Bottom of the lowest band, from local energies, in a hexagonal lattice with space group P3c1

A particle in the infinite continuum has H = −∇² + V, where

V = 2 C₁ − 4 C₂
C₁ = sin(x + 2z) − sin(y − 2z) − sin(x − y − 2z)
C₂ = [sin(2x − y) − sin(x − 2y) − sin(x + y)] cos z

The coordinates are the phases bᵢ·r of the cell's reciprocal basis, so ∇² = ∂x² + ∂x∂y + ∂y² + 0.5∂z², with energies in units of ħ²b₁²/2m. Reciprocal vectors G = (h, j, l) have integer entries, and |G|² = h² + hj + j² + 0.5l². Bound the least energy E₀, which is measured from V's mean.

Bounds are rounded outwards (lower ones down, upper ones up). Percentages come from the printed numbers.

Term by term V ≥ −(2×3 + 4×3) = −18, and subdividing the cell proves V ≥ v = −10.7. To improve on E₀ ≥ −10.7, write H = (∇ + ∇S)†·(∇ + ∇S) + ε, with S real and periodic. Here ε = V + ∇²S − |∇S|² is the local energy of exp(−S). The first term is nonnegative and annihilates exp(−S), so min ε ≤ E₀ ≤ max ε (Barta).

Build S from C₁ and C₂. Each symmetrized wave C below has −∇²C = tC, so its coefficient in ∇Cᵢ·∇Cⱼ is that in CᵢCⱼ times (tᵢ + tⱼ − t)/2.

wave | t | size at most
C₁ | 3 | 3
C₂ | 3.5 | 3
C₃ = cos 2z | 2 | 1
C₄ = cos(2x − y) + cos(x − 2y) + cos(x + y) | 3 | 3
C₅ = [cos(2x − y) + cos(x − 2y) + cos(x + y)] cos 2z | 5 | 3
C₆ = cos(3x − 2y − z) − cos(3x − y + z) − cos(2x − 3y − z) + cos(2x + y + z) + cos(x − 3y + z) − cos(x + 2y − z) | 7.5 | 6
C₇ = cos 3x + cos 3y + cos(3x − 3y) | 9 | 3
C₈ = cos(x − 4z) + cos(y + 4z) + cos(x − y + 4z) | 9 | 3
C₉ = cos(3x + 2z) + cos(3y − 2z) + cos(3x − 3y − 2z) | 11 | 3
C₁₀ = cos(3x − 2z) + cos(3y + 2z) + cos(3x − 3y + 2z) | 11 | 3
C₁₁ = cos(3x − 2y − 3z) − cos(3x − y + 3z) − cos(2x − 3y − 3z) + cos(2x + y + 3z) + cos(x − 3y + 3z) − cos(x + 2y − 3z) | 11.5 | 6
C₁₂ = cos(4x − 2y) + cos(2x − 4y) + cos(2x + 2y) | 12 | 3
C₁₃ = cos(2x + 4z) + cos(2y − 4z) + cos(2x − 2y − 4z) | 12 | 3
C₁₄ = [cos(4x − 2y) + cos(2x − 4y) + cos(2x + 2y)] cos 2z | 14 | 3

C₁² = 3/2 + C₄ − C₈ − (1/2) C₁₃, so |∇C₁|² = 9/2 + (3/2) C₄ + (3/2) C₈ + (3/2) C₁₃
C₁C₂ = (1/4) C₆ + (1/4) C₁₁, so ∇C₁·∇C₂ = −(1/8) C₆ − (5/8) C₁₁
C₂² = 3/4 + (3/4) C₃ − (1/2) C₄ − (1/2) C₅ + (1/2) C₇ + (1/4) C₉ + (1/4) C₁₀ − (1/4) C₁₂ − (1/4) C₁₄, so |∇C₂|² = 21/8 + (15/8) C₃ − C₄ − (1/2) C₅ − (1/2) C₇ − (1/2) C₉ − (1/2) C₁₀ + (5/8) C₁₂ + (7/8) C₁₄

For S = s₁C₁ + s₂C₂, ε has mean −4.5 s₁² − 2.625 s₂², and its terms include C₁ times 2 − 3 s₁ and C₂ times −4 − 3.5 s₂.

The coefficients 2/3 and −8/7 would make ∇²S cancel V. Tuned for a term-by-term estimate, S = 0.23 C₁ − 0.28 C₂ gives
ε = −0.44385 + 1.31 C₁ − 3.02 C₂ − 0.147 C₃ − 0.00095 C₄ + 0.0392 C₅ − 0.0161 C₆ + 0.0392 C₇ − 0.07935 C₈ + 0.0392 C₉ + 0.0392 C₁₀ − 0.0805 C₁₁ − 0.049 C₁₂ − 0.07935 C₁₃ − 0.0686 C₁₄.
The waves add up to at most 15.019 in size, so E₀ ≥ −15.47, which is no better than v.

Tuned for the true minimum, S = 0.28 C₁ − 0.54 C₂ gives
ε = −1.11825 + 1.16 C₁ − 2.11 C₂ − 0.54675 C₃ + 0.174 C₄ + 0.1458 C₅ − 0.0378 C₆ + 0.1458 C₇ − 0.1176 C₈ + 0.1458 C₉ + 0.1458 C₁₀ − 0.189 C₁₁ − 0.18225 C₁₂ − 0.1176 C₁₃ − 0.25515 C₁₄.
Subdivision proves −5.96 ≤ ε ≤ 5.7 everywhere.

Since min ε is concave in S, it can be maximized numerically, and then proved by subdivision. The listed waves join S in order of their terms' sizes in the last ε above. The shortfall is measured from the upper end of −4.281 ≤ E₀ ≤ −4.280, which Ritz's method and a Schur complement give in 473 fully symmetric functions (the ground state is positive, so it has that symmetry).

waves in S | rounded coefficients of C₁, C₂ | E₀ ≥ | relative shortfall | time
C₁ and C₂ | 0.28, −0.54 | −5.96 | 39% | 0.2 s
+ C₁₁, C₁₄ | 0.31, −0.67 | −5.40 | 26% | 2.9 s
+ C₃, C₄, C₁₂ | 0.35, −0.70 | −5.11 | 19% | 4.8 s
+ C₅, C₆, C₇, C₈, C₉, C₁₀, C₁₃ | 0.33, −0.69 | −4.78 | 12% | 0.8 s
+ 14 more from the previous row's ε | 0.32, −0.77 | −4.56 | 6.5% | 1.4 s

Second-order perturbation theory gives −2²×(3/2)/3 − 4²×(3/4)/3.5 ≈ −5.429, which is provably too low, by about 27% of |E₀|.

Scale V by λ, and compare the first row's bound and relative shortfall with those of the Schur complement on the 12 functions of least t, which lowers λV among the rest to a floor proved afresh for each λ. Barta's bounds use the unrounded coefficients.

λ | E₀ at most | floor of λV | rounded coefficients in S | Barta | Schur
0.25 | −0.3327 | −2.68 | 0.12, −0.22 | −0.809 (143%) | −0.3388 (1.8%)
1 | −4.280 | −10.7 | 0.28, −0.54 | −5.96 (39%) | −6.93 (62%)
4 | −29.0 | −42.8 | 0.61, −1.2 | −32.2 (11%) | −44.0 (52%)

Barta's bound is the higher only at λ = 1 and 4.